Lowest level of a polyomino of 19 squares with repulsive walls

· · · A B C
· D · E · ·
F G H I J ·
K L M · · ·
N O P · · ·
Q R S · · ·

In the union of these 19 unit squares, a particle has the energy ∫|∇ψ|² + ∮αψ², so that ∂ψ/∂n + αψ = 0 on the boundary. Here α = 0.5 on every wall. Bound the lowest eigenvalue λ, in the continuum. Also bound s = ∫ψ² over the walls with α = 0.5, for the normalized ground state.

Bounds are rounded outwards (lower ones down, upper ones up). Gaps and the bounds on s come from the printed numbers.

A constant ψ gives λ ≤ (0.5×28)/19 = 14/19. Along a straight run of squares, the energy per unit probability is at least the lowest level of an interval with the same length and end coefficients.

direction | runs | length | α at the ends | level ≥
along x | ABC, KLM, NOP, QRS | 3 | 0.5, 0.5 | 0.2644
along x | D, E | 1 | 0.5, 0.5 | 0.9219
along x | FGHIJ | 5 | 0.5, 0.5 | 0.1386
along y | AEI | 3 | 0.5, 0.5 | 0.2644
along y | B, C, J | 1 | 0.5, 0.5 | 0.9219
along y | DGLOR | 5 | 0.5, 0.5 | 0.1386
along y | FKNQ, HMPS | 4 | 0.5, 0.5 | 0.1850

No square's two runs are cheaper than G's, so slicing gives λ ≥ 0.2772.

From above, try a piecewise bilinear ψ with these corner values:

 ·  ·  ·  1  1  1  0
 ·  5  5  2  2  1  0
 7  9  9  6  4  2  ·
11 14 14  9  4  2  ·
12 16 16 12  ·  ·  ·
11 15 15 11  ·  ·  ·
 8 11 11  8  ·  ·  ·

Summed over A to S, ∫|∇ψ|² = (6 + 4 + 6 + 96 + 64 + 160 + 150 + 196 + 96 + 24 + 88 + 24 + 160 + 102 + 6 + 102 + 148 + 96 + 148)/6 = 838/3 and ∫ψ² = (84 + 58 + 12 + 1812 + 472 + 3862 + 4836 + 3346 + 1236 + 336 + 6364 + 8112 + 5932 + 6612 + 8652 + 6612 + 4630 + 6132 + 4630)/36 = 36865/18. The integral of ψ² is 4270/3 where α = 0.5. So λ ≤ 17838/36865 ≤ 0.4839.

Hersch's method gives each shared edge its own number p, and adds p∫ψ² over that edge to the energy on one side and −p∫ψ² on the other, which changes nothing in total. Each square then separates into intervals with these Robin coefficients at their ends (α at walls), and λ is at least the lowest square's level. The table gives each interval's two coefficients and its ground state, with rounded constants and coordinates measured within the square, and adds up the exact levels, each rounded down.

square | x ends: ground state | y ends: ground state | level ≥
A | (0.5, 0.663): cos(1.03x − 0.45) | (−0.701, 0.5): cosh(0.768(1−y) + 0.78) | 1.0539 − 0.5896 = 0.4643
B | (−0.663, 0.626): cosh(0.676(1−x) + 1.6) | (0.5, 0.5): cos(0.960y − 0.48) | −0.4576 + 0.9219 = 0.4643
C | (−0.626, 0.5): cosh(0.677(1−x) + 0.95) | (0.5, 0.5): cos(0.960y − 0.48) | −0.4577 + 0.9219 = 0.4642
D | (0.5, 0.5): cos(0.960x − 0.48) | (−0.626, 0.5): cosh(0.677(1−y) + 0.95) | 0.9219 − 0.4577 = 0.4642
E | (0.5, 0.5): cos(0.960x − 0.48) | (−0.683, 0.701): sinh(0.677(1−y) + 2.0) | 0.9219 − 0.4582 = 0.4637
F | (0.5, −0.096): cos(0.559x − 0.73) | (−0.223, 0.5): cos(0.389y + 0.52) | 0.3129 + 0.1513 = 0.4642
G | (0.096, 0.15): cos(0.490x − 0.19) | (−0.229, 0.626): cos(0.473y + 0.45) | 0.2403 + 0.2236 = 0.4639
H | (−0.15, 0.743): cos(0.633x + 0.23) | (−0.287, 0.5): sin(0.255(1−y) + 0.47) | 0.4002 + 0.0648 = 0.4650
I | (−0.743, 0.626): cosh(0.778(1−x) + 1.1) | (0.5, 0.683): cos(1.03y − 0.45) | −0.6049 + 1.0693 = 0.4644
J | (−0.626, 0.5): cosh(0.677(1−x) + 0.95) | (0.5, 0.5): cos(0.960y − 0.48) | −0.4577 + 0.9219 = 0.4642
K | (0.5, −0.126): cos(0.525x − 0.76) | (−0.018, 0.223): cos(0.434y + 0.041) | 0.2759 + 0.1879 = 0.4638
L | (0.126, 0.157): cos(0.526x − 0.24) | (−0.023, 0.229): cos(0.433y + 0.053) | 0.2762 + 0.1876 = 0.4638
M | (−0.157, 0.5): cos(0.487x + 0.31) | (−0.031, 0.287): cos(0.477y + 0.065) | 0.2369 + 0.2273 = 0.4642
N | (0.5, −0.131): cos(0.519x − 0.77) | (0.187, 0.018): cos(0.441y − 0.40) | 0.2697 + 0.1948 = 0.4645
O | (0.131, 0.14): cos(0.515x − 0.25) | (0.186, 0.023): cos(0.446y − 0.39) | 0.2649 + 0.1992 = 0.4641
P | (−0.14, 0.5): cos(0.508x + 0.27) | (0.184, 0.031): cos(0.454y − 0.39) | 0.2584 + 0.2057 = 0.4641
Q | (0.5, −0.134): cos(0.516x − 0.77) | (0.5, −0.187): cos(0.446y − 0.84) | 0.2659 + 0.1985 = 0.4644
R | (0.134, 0.137): cos(0.515x − 0.25) | (0.5, −0.186): cos(0.447y − 0.84) | 0.2649 + 0.1998 = 0.4647
S | (−0.137, 0.5): cos(0.512x + 0.26) | (0.5, −0.184): cos(0.450y − 0.84) | 0.2622 + 0.2023 = 0.4645

Hence λ ≥ 0.4637, set by E. Subdividing tightens this. Each row below uses the optimal p on its grid for the lower bound, and Rayleigh–Ritz with piecewise biquadratic functions for the upper one. Graded parts grow as 1:3:5:… from both ends.

parts per side | numbers p | functions | lower | upper | gap/upper | time
1 | 24 | 105 | 0.4643 | 0.4669 | 0.56% | 9 ms
2 equal | 124 | 361 | 0.4651 | 0.4665 | 0.30% | 20 ms
4 graded | 552 | 1329 | 0.46590 | 0.46626 | 0.077% | 0.1 s
8 graded | 2320 | 5089 | 0.466123 | 0.466217 | 0.020% | 0.2 s
16 graded | 9504 | 19905 | 0.466186 | 0.466211 | 0.0054% | 0.8 s

If α = 0.5 is changed to β, the old ground state shows that the new level is at most 0.466211 + (β − 0.5)s.

β | lower | upper | hence
0.25 | 0.27543 | 0.27547 | s ≤ 0.764
0.45 | 0.43229 | 0.43234 | s ≤ 0.679
0.55 | 0.49826 | 0.49831 | s ≥ 0.640
0.75 | 0.61147 | 0.61153 | s ≥ 0.581

The best biquadratic trial state has s = 0.659, with 30.7% along the left of FKNQ, 23.6% along the right of MPS, 20.7% along the bottom of QRS, 5.5% along the top of F and 19.5% along the other twelve.